Consistent marginals for the spin-1 XX chain

Each site n ∈ ℤ has a spin Sₙ of length 1 (ħ = 1), and

H = Σₙ [SˣₙSˣₙ₊₁ + SʸₙSʸₙ₊₁].

Bound the ground-state energy per site, e, by requiring a cluster's density matrix to look translation invariant.

Gaps and percentages come from the printed, rounded numbers.

On S₁S₂S₃, sharing each term equally among its copies gives

K = (1/2) (Sˣ₁Sˣ₂ + Sʸ₁Sʸ₂ + Sˣ₂Sˣ₃ + Sʸ₂Sʸ₃),

whose translates add up to H. The sectors of K begin at −√6/2 ≈ −1.224745 for total Sᶻ = 0 (7 states), −1.118 for ±1 (6), −0.707 for ±2 (3) and 0 for ±3 (1). So e ≥ −1.22475 (bounds are verified and rounded outwards). Averaged over translations, the true state has the same reduced density matrix (marginal) on S₁S₂ and S₂S₃, and minimizing ⟨K⟩ under that condition raises the bound to −1.21526. To see what matters, each row below requires one more operator to have the same mean on all its copies in the cluster. Each was picked for its gain and simplicity, from up to 13 tried at that step.

operator | copies' means in the previous optimal density matrix | e ≥ | part of the full gain so far
(Sᶻₙ)² | 0.42, 0.50, 0.42 | −1.21526 | 100%

The multipliers of these conditions add terms that cancel between translates. Rounded, they give the certificate

K′ = 0.5 (Sˣ₁Sˣ₂ + Sʸ₁Sʸ₂) + 0.5 (Sˣ₂Sˣ₃ + Sʸ₂Sʸ₃) − 0.1 (Sᶻ₁)² + 0.2 (Sᶻ₂)² − 0.1 (Sᶻ₃)².

On |1, 0, −1⟩, |1, −1, 0⟩, |0, 1, −1⟩, |0, 0, 0⟩, |0, −1, 1⟩, |−1, 1, 0⟩, |−1, 0, 1⟩ the matrix is [[−0.2, 0.5, 0.5, 0, 0, 0, 0], [0.5, 0.1, 0, 0.5, 0, 0, 0], [0.5, 0, 0.1, 0.5, 0, 0, 0], [0, 0.5, 0.5, 0, 0.5, 0.5, 0], [0, 0, 0, 0.5, 0.1, 0, 0.5], [0, 0, 0, 0.5, 0, 0.1, 0.5], [0, 0, 0, 0, 0.5, 0.5, −0.2]]. The sectors of K′ begin at −1.215303 for total Sᶻ = 0, −1.135 for ±1, −0.773 for ±2 and 0 for ±3. The lowest is a root of 50λ³ + 5λ² − 76λ − 10. So e ≥ −1.21531. The last row's −1.21526 uses the multipliers before rounding, in a separate certificate.

On S₁…S₄, equal shares give −1.1917, and equal marginals on S₁S₂S₃ and S₂S₃S₄ give −1.1727.

operator | copies' means in the previous optimal density matrix | e ≥ | part of the full gain so far
SˣₙSˣₙ₊₁ + SʸₙSʸₙ₊₁ | −1.26, −1.06, −1.26 | −1.1764 | 81%
(Sᶻₙ)² | 0.421, 0.490, 0.490, 0.421 | −1.1727 | 100%

Rounded, the multipliers of these conditions give

K″ = 0.25 (Sˣ₁Sˣ₂ + Sʸ₁Sʸ₂) + 0.5 (Sˣ₂Sˣ₃ + Sʸ₂Sʸ₃) + 0.25 (Sˣ₃Sˣ₄ + Sʸ₃Sʸ₄) − 0.05 (Sᶻ₁)² + 0.05 (Sᶻ₂)² + 0.05 (Sᶻ₃)² − 0.05 (Sᶻ₄)².

The lowest sectors of K″ begin at −1.17262 for total Sᶻ = 0, −1.134 for ±1 and −0.993 for ±2. So e ≥ −1.1727.

Matrix-product states of bond dimension χ give e ≤ −1.104 (χ = 2), −1.113 (χ = 4), −1.115 (χ = 8) and −1.116 (χ = 16 to 32). The best product state found has −1.000, so the correlation energy is about 0.116. The table's three lower bounds impose no condition, equal means for the terms of H, and equal marginals. The gap from the third to −1.116 is given relative to the correlation energy.

cluster | states | no condition | terms of H | marginals | gap | time
S₁S₂ | 9 | −1.415 | −1.415 | −1.415 | 258% | 0.03 s
S₁S₂S₃ | 27 | −1.22475 | −1.22475 | −1.21526 | 86% | 0.08 s
S₁…S₄ | 81 | −1.1917 | −1.1764 | −1.1727 | 49% | 0.1 s
S₁…S₅ | 243 | −1.171 | −1.154 | −1.152 | 31% | 0.3 s

Hence −1.152 ≤ e ≤ −1.116. The lower bound comes from the marginals on S₁…S₅, by a separate certificate that is not printed. On S₁…S₅, operators outside H close 5% of the gap left at −1.154.

uncertified mean | optimum on 3 spins | on 5 | trial state
SˣₙSˣₙ₊₁ + SʸₙSʸₙ₊₁ | −1.215 | −1.151 | −1.116
(Sᶻₙ)² | 0.459 | 0.478 | 0.485

The optimum has entropy under 0.01 bits on S₁S₂S₃ but 1.45 on S₁S₂, a drop that no translation-invariant state can have. On S₁…S₅ the drop is 1.5 bits.